Local energies for the Bose–Hubbard model on a square antiprism

The bonds ⟨ij⟩ are 1–2, 1–3, 1–7, 1–8, 2–3, 2–4, 2–8, 3–4, 3–5, 4–5, 4–6, 5–6, 5–7, 6–7, 6–8, 7–8. N bosons have H = −Σ t(bᵢ†bⱼ + bⱼ†bᵢ) + Σ U nᵢ(nᵢ − 1)/2. Enclose the lowest eigenvalue E₀ for
  (a) N = 3; t = 1; U = 2
  (b) N = 3; t = 1; U = 20

Bounds are rounded outwards (lower ones down, upper ones up). Percentages come from the rounded numbers as printed.

(a) Use the symmetric wavefunction ψ of the N positions, labelled by the sites' occupations. A hop from a site with n bosons then carries a factor n. No off-diagonal element is positive, so by Perron–Frobenius some ground state is nonnegative and has every symmetry. Up to the site permutations (1 2 3 4 5 6 7 8) and (1 3)(4 8)(5 7), the amplitudes (with their weights) are ψ₁ on 30000000 (8), ψ₂ on 21000000 (48), ψ₃ on 20100000 (48), ψ₄ on 20010000 (48), ψ₅ on 20001000 (24), ψ₆ on 11100000 (48), ψ₇ on 11010000 (96), ψ₈ on 11001000 (96), ψ₉ on 10101000 (48), ψ₁₀ on 10100100 (48). The weight w counts the configurations that share an amplitude, times N!/Π nᵢ!. H is symmetric for the squared norm Σ wψ², and ⟨H⟩ = Σ wψ(Hψ)/Σ wψ². On the amplitudes, H acts as
  (Hψ)₁ = 6ψ₁ − 6ψ₂ − 6ψ₃
  (Hψ)₂ = −ψ₁ − ψ₂ − ψ₃ − ψ₄ − 4ψ₆ − 2ψ₇
  (Hψ)₃ = −ψ₁ − ψ₂ − ψ₄ − ψ₅ − 2ψ₆ − 2ψ₇ − 2ψ₉
  (Hψ)₄ = −ψ₂ − ψ₃ + ψ₄ − ψ₅ − 4ψ₇ − 2ψ₈ − 2ψ₁₀
  (Hψ)₅ = −2ψ₃ − 2ψ₄ + 2ψ₅ − 4ψ₈ − 4ψ₉
  (Hψ)₆ = −4ψ₂ − 2ψ₃ − 4ψ₇ − 2ψ₈
  (Hψ)₇ = −ψ₂ − ψ₃ − 2ψ₄ − 2ψ₆ − ψ₇ − 3ψ₈ − ψ₉ − ψ₁₀
  (Hψ)₈ = −ψ₄ − ψ₅ − ψ₆ − 3ψ₇ − 3ψ₈ − ψ₉ − 2ψ₁₀
  (Hψ)₉ = −2ψ₃ − 2ψ₅ − 2ψ₇ − 2ψ₈ − 2ψ₉ − 2ψ₁₀
  (Hψ)₁₀ = −2ψ₄ − 2ψ₇ − 4ψ₈ − 2ψ₉ − 2ψ₁₀
The row sums are −6, −10, −10, −10, −10, −12, −12, −12, −12, −12, so E₀ ≥ −12 (Gershgorin).

For any positive ψ, the lowest level is a weighted average of the entry-by-entry ratios Hψ/ψ, as the overlap of ψ with that nonnegative ground state shows. So the least ratio is a lower bound (Barta), while ⟨H⟩ is an upper bound. ψ = (4, 5, 5, 5, 5, 6, 6, 6, 6, 6) gives Hψ = (−36, −55, −55, −58, −58, −66, −68, −70, −68, −70), with ratios of about −9, −11, −11, −11.6, −11.6, −11, −11.33, −11.67, −11.33, −11.67. The least gives E₀ ≥ −35/3 ≥ −11.6667, and ⟨H⟩ = (−1152 − 13200 − 13200 − 13920 − 6960 − 19008 − 39168 − 40320 − 19584 − 20160)/(128 + 1200 + 1200 + 1200 + 600 + 1728 + 3456 + 3456 + 1728 + 1728) ≤ −11.3658.

ψ = (44, 62, 63, 69, 69, 76, 80, 84, 81, 85) gives Hψ = (−486, −702, −718, −783, −786, −862, −913, −957, −924, −966), with ratios of about −11.05, −11.32, −11.40, −11.35, −11.39, −11.34, −11.41, −11.39, −11.41, −11.36. The least gives E₀ ≥ −913/80 = −11.4125, and ⟨H⟩ = (−171072 − 2089152 − 2171232 − 2593296 − 1301616 − 3144576 − 7011840 − 7717248 − 3592512 − 3941280)/(15488 + 184512 + 190512 + 228528 + 114264 + 277248 + 614400 + 677376 + 314928 + 346800) ≤ −11.3809.

Hence −11.4125 ≤ E₀ ≤ −11.3809, a gap of 0.28% of the trial energy's depth below the best unsymmetrized configuration (at 0). Numerically (uncertified) E₀ ≈ −11.3811, so the lower bound has over 99% of the slack.

(b) Now
  (Hψ)₁ = 60ψ₁ − 6ψ₂ − 6ψ₃
  (Hψ)₂ = −ψ₁ + 17ψ₂ − ψ₃ − ψ₄ − 4ψ₆ − 2ψ₇
  (Hψ)₃ = −ψ₁ − ψ₂ + 18ψ₃ − ψ₄ − ψ₅ − 2ψ₆ − 2ψ₇ − 2ψ₉
  (Hψ)₄ = −ψ₂ − ψ₃ + 19ψ₄ − ψ₅ − 4ψ₇ − 2ψ₈ − 2ψ₁₀
  (Hψ)₅ = −2ψ₃ − 2ψ₄ + 20ψ₅ − 4ψ₈ − 4ψ₉
  (Hψ)₆ = −4ψ₂ − 2ψ₃ − 4ψ₇ − 2ψ₈
  (Hψ)₇ = −ψ₂ − ψ₃ − 2ψ₄ − 2ψ₆ − ψ₇ − 3ψ₈ − ψ₉ − ψ₁₀
  (Hψ)₈ = −ψ₄ − ψ₅ − ψ₆ − 3ψ₇ − 3ψ₈ − ψ₉ − 2ψ₁₀
  (Hψ)₉ = −2ψ₃ − 2ψ₅ − 2ψ₇ − 2ψ₈ − 2ψ₉ − 2ψ₁₀
  (Hψ)₁₀ = −2ψ₄ − 2ψ₇ − 4ψ₈ − 2ψ₉ − 2ψ₁₀
The row sums are 48, 8, 8, 8, 8, −12, −12, −12, −12, −12, so E₀ ≥ −12.

ψ = (1, 2, 2, 2, 2, 5, 5, 6, 5, 6) gives Hψ = (36, −1, −1, −12, −12, −44, −52, −59, −52, −60), with ratios of about 36, −0.5, −0.5, −6, −6, −8.8, −10.4, −9.83, −10.4, −10. The least gives E₀ ≥ −52/5 = −10.4, and ⟨H⟩ = (288 − 96 − 96 − 1152 − 576 − 10560 − 24960 − 33984 − 12480 − 17280)/(8 + 192 + 192 + 192 + 96 + 1200 + 2400 + 3456 + 1200 + 1728) ≤ −9.4613.

ψ = (1, 4, 4, 6, 6, 13, 16, 19, 17, 20) gives Hψ = (12, −27, −37, −42, −44, −126, −156, −187, −164, −194), with ratios of about 12, −6.75, −9.25, −7, −7.33, −9.69, −9.75, −9.84, −9.65, −9.7. The least gives E₀ ≥ −187/19 ≥ −9.8422, and ⟨H⟩ = (96 − 5184 − 7104 − 12096 − 6336 − 78624 − 239616 − 341088 − 133824 − 186240)/(8 + 768 + 768 + 1728 + 864 + 8112 + 24576 + 34656 + 13872 + 19200) ≤ −9.6604.

Hence −9.8422 ≤ E₀ ≤ −9.6604, a gap of 1.9% of the trial energy's depth below the best unsymmetrized configuration (at 0). Numerically E₀ ≈ −9.6706, so the lower bound has 94% of the slack.